When does the well r e^(−r) + r e^(−2r) first bind in the s wave? Pointwise and averaged bounds

Take H = −∇² − g v(r) (ħ = 1, mass ½) in the continuum in three dimensions, with v(r) = r e^(−r) + r e^(−2r). Bound states with ℓ = 0 appear at g = g₁, g₂, …. Write the radial function at zero energy as f/r, and bound g₁ by iterating from f₀ = 1. Compare the start 1 − e^(−r), and the case of v multiplied by e^(−r).

Bounds are rounded outwards (lower ones down, upper ones up), and Temple's parameter ρ is rounded down. Errors and gaps come from the printed numbers.

Let h = Gf be the bounded solution of −h″ = v f with h(0) = 0. G has a positive kernel and eigenvalues 1/gⱼ, so g₁ lies between the extremes of f/Gf for any positive f (Collatz–Wielandt). Put fₙ₊₁ = Gfₙ.

v f₀ = r e^(−r) + r e^(−2r)
f₁ = 9/4 − (2 + r)e^(−r) − (1/4 + r/4)e^(−2r)
f₀/f₁ has its minimum 1/(9/4) = 4/9 ≈ 0.44444 at r = ∞, and diverges at r = 0.
v f₁ = 9r e^(−r)/4 + (r/4 − r²)e^(−2r) − (9r/4 + 5r²/4)e^(−3r) − (r/4 + r²/4)e^(−4r)
f₂ = 54115/13824 − (9/2 + 9r/4)e^(−r) + (5/16 + 7r/16 + r²/4)e^(−2r) + (7/27 + 47r/108 + 5r²/36)e^(−3r) + (7/512 + r/32 + r²/64)e^(−4r)
f₁/f₂ has its minimum (9/4)/(54115/13824) = 31104/54115 ≈ 0.57478 at r = ∞, and has its maximum, from the slopes, (5/4)/(5863/3456) = 4320/5863 ≈ 0.73682 at r = 0. Then f₃ and f₄ are found in the same way, but not written out.

G is symmetric, so aᵢ₊ⱼ = ∫₀^∞ v fᵢ fⱼ dr depends only on i + j, and each aₖ/aₖ₊₁ is a Rayleigh quotient above g₁.
a₀ = 1 + 1/4 = 5/4 = 1.25
a₁ = 9/4 + 1/16 − 1/4 − 1/4 − 5/54 − 1/64 − 1/128 = 5863/3456 ≈ 1.696470, a₀/a₁ = 4320/5863 ≈ 0.7368242
a₂ = 733703/270000 ≈ 2.717419, a₁/a₂ = 3664375/5869624 ≈ 0.6242947
a₃ ≈ 4.4312779, a₂/a₃ ≈ 0.6132359
a₄ ≈ 7.2449767, a₃/a₄ ≈ 0.6116345

Temple's inequality needs a number ρ ≤ g₂. Here Tr G = ∫ r v dr = 9/4 = 2.25, so g₁ ≤ a₁/a₂ ≤ 0.6243 gives g₂ ≥ 1/(9/4 − 1/0.6243) ≥ 1.54. With ρ = 1.54, g₁ ≥ (ρaₖ₊₁ − aₖ)/(ρaₖ₊₂ − aₖ₊₁) if the numerator is positive, and k = 0 gives about 1.36256/2.48835. The row for fₙ gives the extremes of fₙ₋₁/fₙ, and then Temple's lower and Rayleigh's upper bound from the unrounded moments up to a₂ₙ, each pair with its relative gap.

iterate | least ratio | greatest | gap/g₁ | Temple | Rayleigh | gap/g₁
f₁ | 0.444 | none | open | 0.547 | 0.625 | 13%
f₂ | 0.574 | 0.737 | 27% | 0.61057 | 0.61164 | 0.18%
f₃ | 0.6043 | 0.625 | 3.4% | 0.611311 | 0.6113389 | 0.0046%
f₄ | 0.6101 | 0.6133 | 0.52% | 0.61133008 | 0.61133083 | 0.00012%

A validated node count gives 0.611330602 < g₁ < 0.611330603, and g₂ ≈ 3.679. Measured from the middle of that interval, the last step divided the least ratio's error by 5.7 and Rayleigh's by 36. Knowing g₂ ≥ 3.67 would raise Temple's bound at f₂ to 0.611314, and cut its error from 0.12% to 0.0027%.

Starting instead from f₀ = 1 − e^(−r):
v f₀ = r e^(−r) − r e^(−3r)
f₁ = 52/27 − (2 + r)e^(−r) + (2/27 + r/9)e^(−3r)
f₀/f₁ has its minimum 1/(52/27) = 27/52 ≈ 0.51923 at r = ∞, and has its maximum, from the slopes, 1/(8/9) = 9/8 = 1.125 at r = 0.
v f₁ = 52r e^(−r)/27 − (2r/27 + r²)e^(−2r) − (2r + r²)e^(−3r) + (2r/27 + r²/9)e^(−4r) + (2r/27 + r²/9)e^(−5r)
f₂ = 2335163/720000 − (104/27 + 52r/27)e^(−r) + (85/216 + 14r/27 + r²/4)e^(−2r) + (2/9 + 10r/27 + r²/9)e^(−3r) − (17/3456 + 5r/432 + r²/144)e^(−4r) − (38/16875 + 22r/3375 + r²/225)e^(−5r)
f₁/f₂ has its minimum (52/27)/(2335163/720000) = 4160000/7005489 ≈ 0.59382 at r = ∞, and has its maximum, from the slopes, (8/9)/(148387/108000) = 96000/148387 ≈ 0.64696 at r = 0.
a₀ = 1 − 1/4 − 1/9 + 1/16 = 101/144 ≈ 0.7013889
a₁ = 52/27 − 1/2 − 1/4 − 52/243 + 7/54 + 5/144 − 1/486 − 1/972 = 4367/3888 ≈ 1.123200, a₀/a₁ = 2727/4367 ≈ 0.6244561
a₂ ≈ 1.831224, a₁/a₂ ≈ 0.6133600
So a₁/a₂ gives g₁ ≤ 0.6134, an error of 0.34% instead of 2.2%, and f₁/f₂ lies between 0.593 and 0.647, a gap of 8.8% instead of 27%.

For v multiplied by e^(−r), from f₀ = 1:
v f₀ = r e^(−2r) + r e^(−3r)
f₁ = 35/108 − (1/4 + r/4)e^(−2r) − (2/27 + r/9)e^(−3r)
f₀/f₁ has its minimum 1/(35/108) = 108/35 ≈ 3.0857 at r = ∞, and diverges at r = 0.
v f₁ = 35r e^(−2r)/108 + 35r e^(−3r)/108 − (r/4 + r²/4)e^(−4r) − (35r/108 + 13r²/36)e^(−5r) − (2r/27 + r²/9)e^(−6r)
f₂ = 19012321/233280000 − (35/432 + 35r/432)e^(−2r) − (35/1458 + 35r/972)e^(−3r) + (7/512 + r/32 + r²/64)e^(−4r) + (146/16875 + 331r/13500 + 13r²/900)e^(−5r) + (7/5832 + r/243 + r²/324)e^(−6r)
f₁/f₂ has its minimum (35/108)/(19012321/233280000) = 75600000/19012321 ≈ 3.9764 at r = ∞, and has its maximum, from the slopes, (13/36)/(279011/3888000) = 1404000/279011 ≈ 5.0321 at r = 0.
a₀ = 1/4 + 1/9 = 13/36 ≈ 0.3611111
a₁ = 35/432 + 35/972 − 1/64 − 1/128 − 7/540 − 13/2250 − 1/486 − 1/972 = 279011/3888000 ≈ 0.07176209, a₀/a₁ = 1404000/279011 ≈ 5.032060
a₂ ≈ 0.01667923, a₁/a₂ ≈ 4.302482
a₃ ≈ 0.003941131, a₂/a₃ ≈ 4.232092
a₄ ≈ 0.0009334532, a₃/a₄ ≈ 4.222098
Tr G = 35/108 ≈ 0.32407 and g₁ ≤ a₁/a₂ ≤ 4.303 allow ρ = 10.9. Temple's quotient at f₂ is about 0.0262791/0.00623351, so the moments give 4.2157 ≤ g₁ ≤ 4.2221, while f₁/f₂ lies between 3.97 and 5.04. These gaps are 0.15% and 25% of the node count's g₁ ≈ 4.220.